Lower bounds from smaller clusters, for a negative biexciton with hole mass 10 and electron masses 3, 1.5 and 1

Five point charges move in continuous three-dimensional space, with H = Σ pᵢ²/2mᵢ + Σᵢ<ⱼ qᵢqⱼ/rᵢⱼ and ħ = 1. Particles 1 to 5 have charges +1, +1, −1, −1, −1 and masses 10, 10, 3, 1.5, 1. E is the bottom of the spectrum, at zero total momentum, with identical particles symmetric in space. Labels such as 13 name groups of particles. Bound E by splitting H.

Bounds are rounded outwards (lower ones down, upper ones up). Gaps, and percentages of them, come from the printed numbers.

If H is split into pieces, E is at least the sum of their ground energies. An attraction −g/r with kinetic energy νk²/2, where the momentum k is conjugate to the separation, has the ground energy −g²/(2ν). An isolated pair has ν = 1/mᵢ + 1/mⱼ:
attracting pairs | g | ν | energy alone
13, 23 | 1 | 13/30 | −15/13
14, 24 | 1 | 23/30 | −15/23
15, 25 | 1 | 1.1 | −5/11

Drop the repulsions (12, 34, 35, 45) and divide each particle's kinetic energy equally among its attractions. Rounded down, the pairs get ν₁₃ = ν₂₃ = 0.2; ν₁₄ = ν₂₄ = 11/30; ν₁₅ = ν₂₅ = 8/15, so E ≥ −½[2 × 1/0.2 + 2 × 1/(11/30) + 2 × 1/(8/15)] ≥ −9.6023. Better, particle 1 gives all to 13; 2 gives all to 23; 3 gives 0.5 to 13 and 0.5 to 23; 4 gives 0.5 to 14 and 0.5 to 24; 5 gives 0.5 to 15 and 0.5 to 25. Then ν₁₃ = ν₂₃ = 4/15; ν₁₄ = ν₂₄ = 1/3; ν₁₅ = ν₂₅ = 0.5, and E ≥ −½[2 × 1/(4/15) + 2 × 1/(1/3) + 2 × 1/0.5] = −8.7500.

At zero total momentum p₁ can be eliminated, and any combination Σcₙpₙ with cⱼ − cᵢ = 1 (and c₁ = 0) is conjugate to the separation of i and j. A semidefinite program picks
k₁₃ = 0.455p₂ + p₃ + 0.283p₄ + 0.288p₅, ν₁₃ = 0.32
k₁₄ = 0.227p₂ + 0.141p₃ + p₄ + 0.146p₅, ν₁₄ = 0.453
k₁₅ = 0.13p₂ + 0.082p₃ + 0.084p₄ + p₅, ν₁₅ = 0.598
k₂₃ = −0.455p₂ + 0.545p₃ − 0.172p₄ − 0.167p₅, ν₂₃ = 0.32
k₂₄ = −0.227p₂ − 0.086p₃ + 0.773p₄ − 0.08p₅, ν₂₄ = 0.453
k₂₅ = −0.13p₂ − 0.048p₃ − 0.046p₄ + 0.87p₅, ν₂₅ = 0.598
To three decimals, Σνk² is 0.199p₂² + 0.433p₃² + 0.764p₄² + 1.099p₅² + 0.199p₂·p₃ + 0.199p₂·p₄ + 0.199p₂·p₅ + 0.2p₃·p₄ + 0.199p₃·p₅ + 0.199p₄·p₅, and twice the kinetic energy is 0.2p₂² + 0.433p₃² + 0.767p₄² + 1.1p₅² + 0.2p₂·p₃ + 0.2p₂·p₄ + 0.2p₂·p₅ + 0.2p₃·p₄ + 0.2p₃·p₅ + 0.2p₄·p₅. Unrounded, the latter minus the former is positive semidefinite. So E ≥ −½[2 × 1/0.32 + 2 × 1/0.453 + 2 × 1/0.598] ≥ −7.0048.

A triple can also keep part of a repulsion. Each takes a positive part of the kinetic form, which fixes its three ν (rounded here, with their shares of the isolated values; the rest of each is spent in triples that lack that pair). Its energy is at least inf (hφ)/φ for its Hamiltonian h and any φ > 0 (Barta). Here log φ is a polynomial of 255 terms in compactified distances, and Bernstein expansions verify the infimum. With optimized shares:
134 (and likewise 234): potential −0.26/r₁₃ − 0.39/r₁₄ + 0.5/r₃₄, with ν₁₃ = 0.09459 (22%), ν₁₄ = 0.21282 (28%), ν₃₄ = 0.02365 (2.4%). Its pair 13 alone would have −0.3573, and the triple is above −0.35886.
135 (and likewise 235): potential −0.24/r₁₃ − 0.47/r₁₅ + 0.5/r₃₅, with ν₁₃ = 0.08448 (19%), ν₁₅ = 0.32399 (29%), ν₃₅ = 0.07759 (5.8%). Its pair 13 alone would have −0.3409, and the triple is above −0.34299.
145 (and likewise 245): potential −0.36/r₁₄ − 0.47/r₁₅ + 0.5/r₄₅, with ν₁₄ = 0.1876 (24%), ν₁₅ = 0.3198 (29%), ν₄₅ = 0.1978 (12%). Its pair 14 alone would have −0.3454, and the triple is above −0.34611.
123: potential −0.5/r₁₃ − 0.5/r₂₃ + 0.62/r₁₂, with ν₁₃ = 0.2205 (51%), ν₂₃ = 0.2205 (51%), ν₁₂ < 0.0001. Its pair 13 alone would have −0.5669, and the triple is above −0.56805.
124: potential −0.25/r₁₄ − 0.25/r₂₄ + 0.31/r₁₂, with ν₁₄ = 0.1761 (23%), ν₂₄ = 0.1761 (23%), ν₁₂ < 0.0001. Its pair 14 alone would have −0.1775, and the triple is above −0.17857.
125: potential −0.06/r₁₅ − 0.06/r₂₅ + 0.07/r₁₂, with ν₁₅ = 0.05680 (5.2%), ν₂₅ = 0.05680 (5.2%), ν₁₂ < 0.00001. Its pair 15 alone would have −0.03169, and the triple is above −0.03376.
So E ≥ −2 × 0.35886 − 2 × 0.34299 − 2 × 0.34611 − 0.56805 − 0.17857 − 0.03376 ≥ −2.8763.

From above, 300 correlated Gaussians give E ≤ −1.9037, in ball arithmetic. Relative to that energy:
pieces | E ≥ | gap | seconds
pairs, equal shares | −9.6023 | 404% | –
pairs, tuned shares | −8.7500 | 360% | –
pairs, mixed momenta | −7.0048 | 268% | 0.04
triples | −2.8763 | 51% | 190
Thus −2.8763 ≤ E ≤ −1.9037, from the row for triples. Triples close 81% of the gap that pairs leave.

The rest is uncertified. The triples' own trial energies add up to −2.8644, so up to about 1.2% of their gap comes from bounding them, and the rest from the splitting. With the repulsions dropped, the best triples would give about −6.72. In the Gaussian state the repulsion is 0.945 (12), 0.806 (34), 0.00687 (35) and 0.00687 (45), or 35% of the pairs' gap of 5.1011. Each triple's mean in that state exceeds its bound. The last column is the loss, relative to |E|, of the best splitting without that triple and its copies.
triple | mean | excess, over all copies | loss without it
134 (×2) | −0.17643 | 0.36486 | 20%
135 (×2) | −0.25944 | 0.16710 | 11%
145 (×2) | −0.24606 | 0.20010 | 10%
123 | −0.50935 | 0.05870 | 26%
124 | −0.09651 | 0.08206 | 4.1%
125 | 0.06600 | 0.09976 | under 0.5%

The relaxations' optimal ⟨1/r⟩, beside the Gaussian state's:
pairs | coupling | pairs' optimum | triples' optimum | Gaussians
12 | +1 | dropped | 0.36 | 0.945
13, 23 | −1 | 3.13 | 1.3 | 1.69
14, 24 | −1 | 2.21 | 0.93 | 1.09
15, 25 | −1 | 1.67 | 0.77 | 0.00687
34 | +1 | dropped | under 0.008 | 0.806
35 | +1 | dropped | not resolved | 0.00687
45 | +1 | dropped | not resolved | 0.00687